Two coupled potential curves

(a) A particle on the line with two internal states has H = −d²/dx² + [[V₁, C], [C, V₂]] (ħ²/2m = 1), with V₁ = x², V₂ = 9x² and C = x. Enclose its lowest energy E₀.
(b) As in (a), with V₂ = 9x² + 1.
(c) As in (a), with V₂ = 9x² + 2.

Bounds are rounded outwards (lower ones down, upper ones up). Gaps and percentages come from the rounded numbers as printed.

(a) Each channel obeys −d²/dx² ≥ W′ − W² with a W of its own. So with Uᵢ = Vᵢ + Wᵢ′ − Wᵢ², H ≥ E if U₁ > E and (U₁ − E)(U₂ − E) ≥ C² everywhere.

Take W₁ = W₂ = x, and E = 17/20. Then
  U₁ − E = 3/20
  U₂ − E = 8x² + 3/20
  (U₁ − E)(U₂ − E) − C² = x²/5 + 9/400
so E₀ ≥ 17/20 = 0.85.

Upper bound. Put exp(−a(x − bᵢ)²/2) in channel i, with overlap exp(−a(b₁ − b₂)²/4). For a = 1, b₁ = 0 and b₂ = 1, the channels' energies are 1/2 + 1/2 = 1 and 1/2 + 9/2 + 9 = 14, and their coupling is e^(−1/4)/2. So E₀ ≤ 15/2 − √((13/2)² + e^(−1/2)/4) < 0.989.

So 0.850 ≤ E₀ ≤ 0.989, a gap of 14% of the height above the lower adiabatic curve's minimum (1.01). Numerically (uncertified) E₀ ≈ 0.9517. On the same scale the lower bound misses it by 10%, and the upper by 3.7%.

(b) Take W₁ = W₂ = 15x/16, and E = 7/8. Then
  U₁ − E = 31x²/256 + 1/16
  U₂ − E = 2079x²/256 + 17/16
  (U₁ − E)(U₂ − E) − C² = 64449x⁴/65536 − 745x²/2048 + 17/256 = (64449/65536)(x² − 11920/64449)² + 8447/257796
so E₀ ≥ 7/8 = 0.875.

For a = 1, b₁ = 0 and b₂ = 1, the channels' energies are 1/2 + 1/2 = 1 and 1/2 + 9/2 + 10 = 15, and their coupling is e^(−1/4)/2. So E₀ ≤ 8 − √(7² + e^(−1/2)/4) < 0.990.

So 0.875 ≤ E₀ ≤ 0.990, a gap of 12% of the height above the lower adiabatic curve's minimum (0.957). Numerically (uncertified) E₀ ≈ 0.9565. On the same scale the lower bound misses it by 8.5%, and the upper by 3.5%.

(c) Take W₁ = W₂ = 19x/20, and E = 9/10. Then
  U₁ − E = 39x²/400 + 1/20
  U₂ − E = 3239x²/400 + 41/20
  (U₁ − E)(U₂ − E) − C² = 126321x⁴/160000 − 1581x²/4000 + 41/400 = (126321/160000)(x² − 10540/42107)² + 2233/42107
so E₀ ≥ 9/10 = 0.9.

For a = 1, b₁ = 0 and b₂ = 1, the channels' energies are 1/2 + 1/2 = 1 and 1/2 + 9/2 + 11 = 16, and their coupling is e^(−1/4)/2. So E₀ ≤ 17/2 − √((15/2)² + e^(−1/2)/4) < 0.990.

So 0.900 ≤ E₀ ≤ 0.990, a gap of 9.4% of the height above the lower adiabatic curve's minimum (0.960). Numerically (uncertified) E₀ ≈ 0.9604. On the same scale the lower bound misses it by 6.3%, and the upper by 3.1%.